Which solvable potential comes closest to a Coulomb-plus-logarithmic potential for charmonium?

In the continuum in three dimensions, H = −0.625∇² + V(r), in GeV and GeV⁻¹, for two quarks of mass 1.6, with V(r) = −0.3/r + 0.6 ln r. With n radial nodes, bound the levels (n = 1, ℓ = 0), (n = 0, ℓ = 2), (n = 1, ℓ = 1) and (n = 2, ℓ = 0) by pointwise comparison with solvable potentials. Errors, in brackets, are relative to the kinetic energy.

Bounds are rounded outwards (lower ones down, upper ones up). Errors and the gap come from the printed numbers.

Let U be V plus the centrifugal term. If U − W ≥ c everywhere, min–max puts each level above c plus W's level, and U − W ≤ c puts it below. Each c is proved in interval arithmetic, for rounded parameters. Only some of the forms tried are listed. On each side the last is the best, leaving aside any that barely improves on a simpler one. Errors are measured from the middle of the node count's interval.

For n = 1, ℓ = 0, U = −0.3/r + 0.6 ln r, and a validated node count gives 1.0121 < E < 1.0122, with a kinetic energy near 0.357.
- The Coulomb form, W = 0.625[s(s − 1)/r² − b/r], has the level 0.625[−b²/(2n + 2s)²]. With s = 1 and b = 3.02: W = −1.8875/r and U − W ≥ 1.1837, tightest at r ≈ 2.6. Adding 0.625[−(3.02/4)²] ≈ −0.3563 gives E ≥ 0.827 (52%).
- The Pöschl–Teller form, W = 0.625[α²s(s − 1)/sinh²(αr) − α²b(b + 1) sech²(αr)], has the level 0.625[−α²(b − s − 2n)²] if b > s + 2n. With α = 0.38, s = 0.72 and b = 3.76: W = −0.0181944/sinh²(0.38r) − 1.6152584 sech²(0.38r) and U − W ≥ 1.0362, tightest at r ≈ 0.47 and 4.4. Adding 0.625[−(0.38·1.04)²] ≈ −0.0976 gives E ≥ 0.938 (21%).
- From below, the search found no gain from moving s away from 1 in the Coulomb form.
- The oscillator form, W = 0.625[s(s − 1)/r² + b²r²], has the level 0.625[b(4n + 2s + 1)]. With s = 1 and b = 0.152: W = 0.01444r² and U − W ≤ 0.546, tightest at r ≈ 4.8. Adding 0.625[0.152·7] ≈ 0.6650 gives E ≤ 1.211 (56%).
- The trigonometric Rosen–Morse form, W = 0.625[s(s − 1)α²/sin²(αr) − bα cot(αr)], has the level 0.625[−b²/(2n + 2s)² + α²(n + s)²] inside a wall at π/α. With α = 0.29, s = 1.34 and b = 2.46: W = 0.023947475/sin²(0.29r) − 0.445875 cot(0.29r) and U − W ≤ 0.9357, tightest at r ≈ 0.66 and 5.1. Adding 0.625[0.6786² − (2.46/4.68)²] ≈ 0.1151 gives E ≤ 1.051 (11%).
- From above, the search found no gain from moving s away from 1 in the oscillator form.
The gap is 32%. This is how far the two best curves lie from U:
r | 0.54 | 2.6 | 4.3 | 5.8 | 7.5
probability inside r | 2% | 15% | 51% | 85% | 98%
Pöschl–Teller, below | 0.014 | 0.126 | 0.001 | 0.045 | 0.154
trigonometric Rosen–Morse, above | 0.022 | 0.054 | 0.007 | 0.007 | 0.110

For n = 0, ℓ = 2, U = −0.3/r + 0.6 ln r + 3.75/r², and a validated node count gives 1.14954 < E < 1.14955, with a kinetic energy near 0.336.
- Coulomb, with s = 3 and b = 4.41: W = 3.75/r² − 2.75625/r and U − W ≥ 1.4456, tightest at r ≈ 4.1. Adding 0.625[−(4.41/6)²] ≈ −0.33764 gives E ≥ 1.107 (13%).
- Pöschl–Teller, with α = 0.19, s = 2.52 and b = 5.76: W = 0.0864234/sinh²(0.19r) − 0.8785296 sech²(0.19r) and U − W ≥ 1.38069, tightest at r ≈ 2.6 and 5.7. Adding 0.625[−(0.19·3.24)²] ≈ −0.23685 gives E ≥ 1.1438 (1.7%).
- Oscillator, with s = 3 and b = 0.153: W = 3.75/r² + 0.014630625r² and U − W ≤ 0.5417, tightest at r ≈ 4.8. Adding 0.625[0.153·7] ≈ 0.6694 gives E ≤ 1.212 (19%).
- Trigonometric Rosen–Morse, with α = 0.16, s = 3.6 and b = 5.18: W = 0.14976/sin²(0.16r) − 0.518 cot(0.16r) and U − W ≤ 1.26872, tightest at r ≈ 2.8 and 6.0. Adding 0.625[0.576² − (5.18/7.2)²] ≈ −0.11614 gives E ≤ 1.1526 (0.91%).

For n = 1, ℓ = 1, U = −0.3/r + 0.6 ln r + 1.25/r², and a validated node count gives 1.2325 < E < 1.2326, with a kinetic energy near 0.336.
- Coulomb, with s = 2 and b = 4.4: W = 1.25/r² − 2.75/r and U − W ≥ 1.4441, tightest at r ≈ 4.1. Adding 0.625[−(4.4/6)²] ≈ −0.33611 gives E ≥ 1.107 (37%).
- Pöschl–Teller, with α = 0.21, s = 1.59 and b = 5.87: W = 0.02585638125/sinh²(0.21r) − 1.11151018125 sech²(0.21r) and U − W ≥ 1.3543, tightest at r ≈ 1.5 and 6.5. Adding 0.625[−(0.21·2.28)²] ≈ −0.1433 gives E ≥ 1.211 (6.4%).
- Oscillator, with s = 2 and b = 0.114: W = 1.25/r² + 0.0081225r² and U − W ≤ 0.7344, tightest at r ≈ 6.3. Adding 0.625[0.114·9] ≈ 0.6413 gives E ≤ 1.376 (43%).
- Trigonometric Rosen–Morse, with α = 0.18, s = 2.55 and b = 4.28: W = 0.080038125/sin²(0.18r) − 0.4815 cot(0.18r) and U − W ≤ 1.2167, tightest at r ≈ 1.7 and 6.9. Adding 0.625[0.639² − (4.28/7.1)²] ≈ 0.0281 gives E ≤ 1.245 (3.7%).

For n = 2, ℓ = 0, U = −0.3/r + 0.6 ln r, and a validated node count gives 1.3131 < E < 1.3132, with a kinetic energy near 0.338.
- Coulomb, with s = 1 and b = 4.43: W = −2.76875/r and U − W ≥ 1.4487, tightest at r ≈ 4.1. Adding 0.625[−(4.43/6)²] ≈ −0.34071 gives E ≥ 1.107 (61%).
- Pöschl–Teller, with α = 0.26, s = 0.67 and b = 6.05: W = −0.009341475/sinh²(0.26r) − 1.802068125 sech²(0.26r) and U − W ≥ 1.3052, tightest at r ≈ 0.49 and 6.9. Adding 0.625[−(0.26·1.38)²] ≈ −0.0805 gives E ≥ 1.224 (26%).
- Oscillator, with s = 1 and b = 0.0932: W = 0.0054289r² and U − W ≤ 0.864, tightest at r ≈ 7.7. Adding 0.625[0.0932·11] ≈ 0.6408 gives E ≤ 1.505 (57%).
- Trigonometric Rosen–Morse, with α = 0.19, s = 1.62 and b = 3.47: W = 0.022661775/sin²(0.19r) − 0.4120625 cot(0.19r) and U − W ≤ 1.2086, tightest at r ≈ 0.95 and 8.2. Adding 0.625[0.6878² − (3.47/7.24)²] ≈ 0.1521 gives E ≤ 1.361 (14%).

By these comparisons, the step from (n = 1, ℓ = 0) up to (n = 0, ℓ = 2) is between 0.09 and 0.22, which proves their order.